Ground-state positivity for the XYZ model on an open chain of three sites

Each site has a spin ½ with Pauli matrices X, Y, Z, and a string is a product of these. Without a trial state, bound ⟨O⟩ from below in every ground state, for
  (a) H = −X₁X₂ − X₂X₃ − 3Y₁Y₂ − 3Y₂Y₃ + 3Z₁Z₂ + 3Z₂Z₃
    O = Y₂Y₃
  (b) H = −X₁X₂ − X₂X₃ − 4Y₁Y₂ − 3Y₂Y₃ + 4Z₁Z₂ + 4Z₂Z₃
    O = X₁X₂
  (c) H = −3X₁X₂ − 3X₂X₃ − 3Y₁Y₂ − 3Y₂Y₃ + 4Z₁Z₂ + 4Z₂Z₃
    O = X₂X₃

Lower bounds are rounded down. Percentages come from the rounded numbers as printed.

(a) No operator A can lower a ground state's energy E₀, so ⟨A†[H, A]⟩ = ⟨A†(H − E₀)A⟩ ≥ 0. Write Re for the Hermitian part. A commutator with H has mean 0 in any eigenstate. Take
  A₁ = 3Z₂Y₃ + 3iX₁ + 4iX₃ + 2Z₁Y₂
    [H, A₁] = 6iX₁Y₂Y₃ − 30iX₂ − 18Y₁Z₂ − 24Y₂Z₃ − 4iZ₁Z₂X₃ − 18iY₁X₂Y₃ − 18Z₁Y₂ − 12iX₁ − 18iX₃ − 24Z₂Y₃ − 12iZ₁X₂Z₃
    Re(A₁†[H, A₁]) = −216 − 108X₁X₂ + 204Y₂Y₃ − 66Y₁Y₃ − 184X₂X₃ − 60Z₁Z₃ + 132Y₁Y₂ − 130Z₁Z₂ − 174Z₂Z₃ − 102X₁X₃
  A₂ = X₂Y₃ − 2Y₂X₃ − Y₁X₂ + 4iZ₃
    [H, A₂] = 4iX₁Z₂X₃ + 2iZ₁ − 14iZ₃ + 4iZ₂ − 8X₂Y₃ − 6iY₁Y₂Z₃ + 24Y₂X₃ + 6iZ₁Y₂Y₃ + 12iZ₁X₂X₃
    Re(A₂†[H, A₂]) = −112 + 10X₁X₂ + 12X₁X₃ + 54X₂X₃ + 128Y₂Y₃ − 28Y₁Y₂ + 50Z₂Z₃ − 30Z₁Z₂ + 32Z₁Z₃ + 20Y₁Y₃
  A₃ = X₂ − Z₁Z₂X₃ − iZ₂Y₃
    [H, A₃] = 2X₁Y₂Y₃ − 6X₃ + 4iZ₁Y₂ + 6iY₂Z₃ + 6iY₁Z₂ − 6Y₁X₂Y₃ + 6iZ₂Y₃ − 6X₂ − 6iZ₁Y₃
    Re(A₃†[H, A₃]) = −12 + 2X₁X₂ − 16X₂X₃ + 8Z₁Z₂ − 18Z₂Z₃ + 12Y₁Y₂ − 6X₁X₃ − 12Y₁Y₃ + 12Y₂Y₃ + 6Z₁Z₃
  i[H, X₁Z₂Y₃]/2 = −Y₂Y₃ + 3X₁X₂ − 3Y₁Y₃ + 3X₁X₃, whose mean is 0
  i[H, Z₁X₂Y₃]/2 = −Y₁Y₃ + Z₁Z₃ − 3Z₁Z₂ − 3Y₂Y₃, whose mean is 0
Let W = Re(A₁†[H, A₁]) + 4Re(A₂†[H, A₂]) + 2Re(A₃†[H, A₃]) + 22(i[H, X₁Z₂Y₃]/2) − 78(i[H, Z₁X₂Y₃]/2), and compare it with O term by term:
operator | coefficient in W | in 952·O
Y₂Y₃ | 204 + 4·128 + 2·12 + 22·(−1) − 78·(−3) = 952 | 952
X₁X₂ | −108 + 4·10 + 2·2 + 22·3 = 2 | 0
Y₁Y₃ | −66 + 4·20 + 2·(−12) + 22·(−3) − 78·(−1) = 2 | 0
X₂X₃ | −184 + 4·54 + 2·(−16) = 0 | 0
Z₁Z₃ | −60 + 4·32 + 2·6 − 78 = 2 | 0
Y₁Y₂ | 132 + 4·(−28) + 2·12 = 44 | 0
Z₁Z₂ | −130 + 4·(−30) + 2·8 − 78·(−3) = 0 | 0
Z₂Z₃ | −174 + 4·50 + 2·(−18) = −10 | 0
X₁X₃ | −102 + 4·12 + 2·(−6) + 22·3 = 0 | 0
1 | −216 + 4·(−112) + 2·(−12) = −688 | 0
So 952·O = W + 688 − 2X₁X₂ − 2Y₁Y₃ − 2Z₁Z₃ − 44Y₁Y₂ + 10Z₂Z₃. As ⟨W⟩ ≥ 0 and no string's mean exceeds 1 in size, ⟨O⟩ ≥ (688 − 2 − 2 − 2 − 44 − 10)/952 = 157/238 ≥ 0.6596.

Numerically (uncertified) the least mean is 0.702, of which the bound proves 94%.

(b) Squares have nonnegative means in any state. Take
  A₁ = 6Z₂ − 3iX₁Y₂ + 3iY₁X₂ − 2Z₁ + 5Z₃
    [H, A₁] = 28iX₁Y₂ − 30Z₂ + 30Z₁ − 52iY₁X₂ − 24X₁X₂Z₃ − 18iY₂X₃ − 6X₁Z₂X₃ − 26iX₂Y₃ − 24Y₁Y₂Z₃ − 18Y₁Z₂Y₃
    Re(A₁†[H, A₁]) = −480 + 332X₁X₂ + 480Z₁Z₂ + 428Y₁Y₂ − 220X₂X₃ + 18X₁X₃ + 300Y₂Y₃ − 186Y₁Y₃ + 294Z₁Z₃ − 294Z₂Z₃
  A₂ = 11Y₂Y₃ + Z₂Z₃ + 9iZ₁X₂Y₃ + X₂X₃
    [H, A₂] = −22iX₁Z₂Y₃ + 2iX₁Y₂Z₃ − 18Y₁Y₃ − 72Y₂Y₃ + 18Z₁Z₃ − 8iY₁X₂Z₃ + 8iY₁Z₂X₃ − 54Z₁Z₂ − 88iZ₁X₂Y₃ + 8iZ₁Y₂X₃
    Re(A₂†[H, A₂]) = −1584 + 406X₁X₂ − 116X₁X₃ − 380Y₁Y₂ + 234X₂X₃ + 486Y₂Y₃ + 144Z₂Z₃ − 1606Z₁Z₂ + 122Z₁Z₃ − 16Y₁Y₃
  A₃ = 5 − 3Y₂Y₃ + 4Z₁Z₂
    A₃² = 50 − 30Y₂Y₃ + 40Z₁Z₂
  i[H, X₁Z₂Y₃]/2 = −Y₂Y₃ + 3X₁X₂ − 4Y₁Y₃ + 4X₁X₃, whose mean is 0
  i[H, X₁Y₂Z₃]/2 = Z₂Z₃ − 4Z₁Z₃ + 3X₁X₃ + 4X₁X₂, whose mean is 0
Let W = Re(A₁†[H, A₁]) + Re(A₂†[H, A₂]) + 28A₃² − 54(i[H, X₁Z₂Y₃]/2) + 104(i[H, X₁Y₂Z₃]/2):
operator | in W | in 992·O
X₁X₂ | 332 + 406 − 54·3 + 104·4 = 992 | 992
Z₁Z₂ | 480 − 1606 + 28·40 = −6 | 0
Y₁Y₂ | 428 − 380 = 48 | 0
X₂X₃ | −220 + 234 = 14 | 0
X₁X₃ | 18 − 116 − 54·4 + 104·3 = −2 | 0
Y₂Y₃ | 300 + 486 + 28·(−30) − 54·(−1) = 0 | 0
Y₁Y₃ | −186 − 16 − 54·(−4) = 14 | 0
Z₁Z₃ | 294 + 122 + 104·(−4) = 0 | 0
Z₂Z₃ | −294 + 144 + 104 = −46 | 0
1 | −480 − 1584 + 28·50 = −664 | 0
So 992·O = W + 664 + 6Z₁Z₂ − 48Y₁Y₂ − 14X₂X₃ + 2X₁X₃ − 14Y₁Y₃ + 46Z₂Z₃. Thus ⟨O⟩ ≥ (664 − 6 − 48 − 14 − 2 − 14 − 46)/992 = 267/496 ≥ 0.5383.

Numerically the least mean is 0.607, of which the bound proves 89%.

(c) Take
  A₁ = 4Z₂ − iY₂X₃ − 2iX₁Y₂ − 2iY₁X₂ + 4iX₂Y₃ + 3Z₁ − 3Z₃
    [H, A₁] = 6iX₁Y₂ − 18X₁Z₂X₃ − 30Z₂ − 6iY₁X₂ − 16X₁X₂Z₃ + 42iY₂X₃ + 30Z₃ − 8Z₁X₂X₃ − 42iX₂Y₃ − 12Y₁Z₂Y₃ + 16Y₁Y₂Z₃ − 32Z₁Y₂Y₃
    Re(A₁†[H, A₁]) = −420 + 132X₁X₂ − 210X₁X₃ − 226Z₁Z₂ − 54Y₁Y₂ + 456X₂X₃ + 356Z₂Z₃ + 324Y₂Y₃ − 36Y₁Y₃ + 90Z₁Z₃
  A₂ = 2Y₁Z₂X₃ + 4iZ₁Z₂ − 4iY₁Y₃ − 3iX₁X₂ + 2Y₁X₂Z₃
    [H, A₂] = −24Z₁Y₂X₃ + 28iY₁Y₂ − 12iZ₁Z₃ − 24Y₁X₂Z₃ − 16iX₁X₃ + 28iY₁Y₃ − 12iX₂X₃ + 12iZ₂Z₃ − 14X₁Z₂Y₃ − 32Y₁Z₂X₃ + 24X₁Y₂Z₃
    Re(A₂†[H, A₂]) = −224 − 136X₁X₂ + 352X₂X₃ − 266Y₂Y₃ + 44Z₁Z₂ − 360Z₂Z₃ + 48Y₁Y₂ + 116X₁X₃ − 8Y₁Y₃ + 28Z₁Z₃
  i[H, Y₁Z₂X₃]/2 = −3Y₁Y₂ + 3X₂X₃ + 4X₁X₃ − 4Y₁Y₃, whose mean is 0
  i[H, Z₁Y₂X₃]/2 = 3Z₁Z₂ + 3X₁X₃ − 3Z₁Z₃ + 4X₂X₃, whose mean is 0
Let W = Re(A₁†[H, A₁]) + Re(A₂†[H, A₂]) − 11(i[H, Y₁Z₂X₃]/2) + 46(i[H, Z₁Y₂X₃]/2):
operator | in W | in 959·O
X₂X₃ | 456 + 352 − 11·3 + 46·4 = 959 | 959
X₁X₂ | 132 − 136 = −4 | 0
X₁X₃ | −210 + 116 − 11·4 + 46·3 = 0 | 0
Z₁Z₂ | −226 + 44 + 46·3 = −44 | 0
Y₁Y₂ | −54 + 48 − 11·(−3) = 27 | 0
Z₂Z₃ | 356 − 360 = −4 | 0
Y₂Y₃ | 324 − 266 = 58 | 0
Y₁Y₃ | −36 − 8 − 11·(−4) = 0 | 0
Z₁Z₃ | 90 + 28 + 46·(−3) = −20 | 0
1 | −420 − 224 = −644 | 0
So 959·O = W + 644 + 4X₁X₂ + 44Z₁Z₂ − 27Y₁Y₂ + 4Z₂Z₃ − 58Y₂Y₃ + 20Z₁Z₃. Thus ⟨O⟩ ≥ (644 − 4 − 44 − 27 − 4 − 58 − 20)/959 = 487/959 ≥ 0.5078.

Numerically the least mean is 0.640, of which the bound proves 79%.